The hyperfine ground state of a copper complex with 14 nuclei

A spin 1/2, S₁, has H = Σ A S₁·I (model values, MHz) with 1 × ⁶³Cu (I = 3/2, A = 30), 1 × ¹⁴N (I = 1, A = 8), 4 × ¹⁴N (I = 1, A = 6), 4 × ³¹P (I = 1/2, A = −4) and 4 × ¹⁴N (I = 1, A = −10). Bound the lowest energy E₀.

Bounds are rounded outwards (lower ones down, upper ones up), term by term in the sums for δ. Errors come from the printed bounds.

E₀ is at least the sum of the minima of H's parts, and for spins a ≤ b a dot product lies between −a(b+1) and ab. Nucleus by nucleus, E₀ ≥ −30×(1/2)×(3/2 + 1) − 8×(1/2)×(1 + 1) − 4×6×(1/2)×(1 + 1) − 4×4×(1/2)×(1/2) − 4×10×(1/2)×1 = −93.5.

Call the groups' total spins S₂ to S₆. A star of bonds has no sign problem, so by Perron–Frobenius the ground state has each at its largest size, K = 3/2 for S₂, 1 for S₃, 4×1 = 4 for S₄, 4×1/2 = 2 for S₅ and 4×1 = 4 for S₆. Lieb–Mattis gives its total spin, S = |3/2 + 1 + 4 − 2 − 4 − 1/2| = 0. The collinear state gives E₀ ≤ −(1/2)×(30×3/2 + 8×1 + 6×4 + 4×2 + 10×4) = −62.5, and group by group E₀ ≥ −30×(1/2)×(3/2 + 1) − 8×(1/2)×(1 + 1) − 6×(1/2)×(4 + 1) − 4×(1/2)×2 − 10×(1/2)×4 = −84.5.

Slice the couplings into nested layers, each with one coupling to a sum of spins S(…):
  22 S₁·S₂ ≥ −22×(1/2)×(3/2 + 1) = −27.5
  2 S₁·S(2,3) ≥ −2×(1/2)×(5/2 + 1) = −3.5
  6 S₁·S(2,3,4) ≥ −6×(1/2)×(13/2 + 1) = −22.5
  −4 S₁·S₅ ≥ −4×(1/2)×2 = −4
  −10 S₁·S₆ ≥ −10×(1/2)×4 = −20
So E₀ ≥ −77.5.

The negative couplings give at least −24, and the positive ones can be treated better. For spin 1/2 and A > 0 the ground state has every group up and the central spin down, mixed with single flip-flops. Its energy is −ΣAK/2 − δ, where the secular equation reads δ = Σ A²K/(2ΣAK + 2δ − A). Here 2ΣAK = 154 and A²K = 30²×3/2 = 1350, 8²×1 = 64, 6²×4 = 144. The right side falls with δ, so upper and lower bounds alternate, starting from half the largest A:
  δ ≤ 15 gives δ ≥ 1350/154 + 64/176 + 144/178 ≥ 8.766 + 0.363 + 0.808 = 9.937
  δ ≥ 9.937 gives δ ≤ 1350/143.874 + 64/165.874 + 144/167.874 ≤ 9.39 + 0.39 + 0.86 = 10.64
  δ ≤ 10.64 gives δ ≥ 1350/145.28 + 64/167.28 + 144/169.28 ≥ 9.292 + 0.382 + 0.85 = 10.524
  δ ≥ 10.524 gives δ ≤ 1350/145.048 + 64/167.048 + 144/169.048 ≤ 9.308 + 0.384 + 0.852 = 10.544
So E₀ ≥ −24 − (154/4 + 10.544) = −73.044.

From above, couple spins of sizes a and b to c (a ⊗ b → c), step by step. In a coupled state Sᵢ acts as gᵢS(X) (projection theorem), with g = 1 at first. Joining X to Y adds the energy G times the product S(X)·S(Y), where G = Σ A gᵢgⱼ over the bonds between them:
  Align S(1,6) to 9/2: g = 1/9 for spin 1/2 and 8/9 for spin 4, inner bonds −10×2 = −20.
  Align S(3,4) to 5: g = 1/5 for spin 1 and 4/5 for spin 4.
  S(3,4) with S₅, 5 ⊗ 2 → 3: product (12 − 30 − 6)/2 = −12, G = 0, energy 0; g scales by (30 − 12)/12 = 3/2 and −1/2.
  S₂ with S(3,4,5), 3/2 ⊗ 3 → 9/2: product (24.75 − 3.75 − 12)/2 = 4.5, G = 0, energy 0; g scales by (3.75 + 4.5)/24.75 = 1/3 and 2/3.
  S(1,6) with S(2,3,4,5), 9/2 ⊗ 9/2 → 0: product (0 − 24.75 − 24.75)/2 = −24.75, G = 30×(1/9)×(1/3) + 8×(1/9)×(1/5) + 6×(1/9)×(4/5) − 4×(−1/3)×(1/9) = 266/135, energy −1463/30.
So E₀ ≤ −20 − 1463/30 = −2063/30, with S = 0.

Diagonalizing 884 states certifies −71.236 ≤ E₀ ≤ −71.235 MHz. Measured from the upper end, and relative to the 8.735 that it gains below the collinear state, the errors are 255% for nuclei, 152% for groups, 72% for layers, 21% for δ and 28% for the coupled state.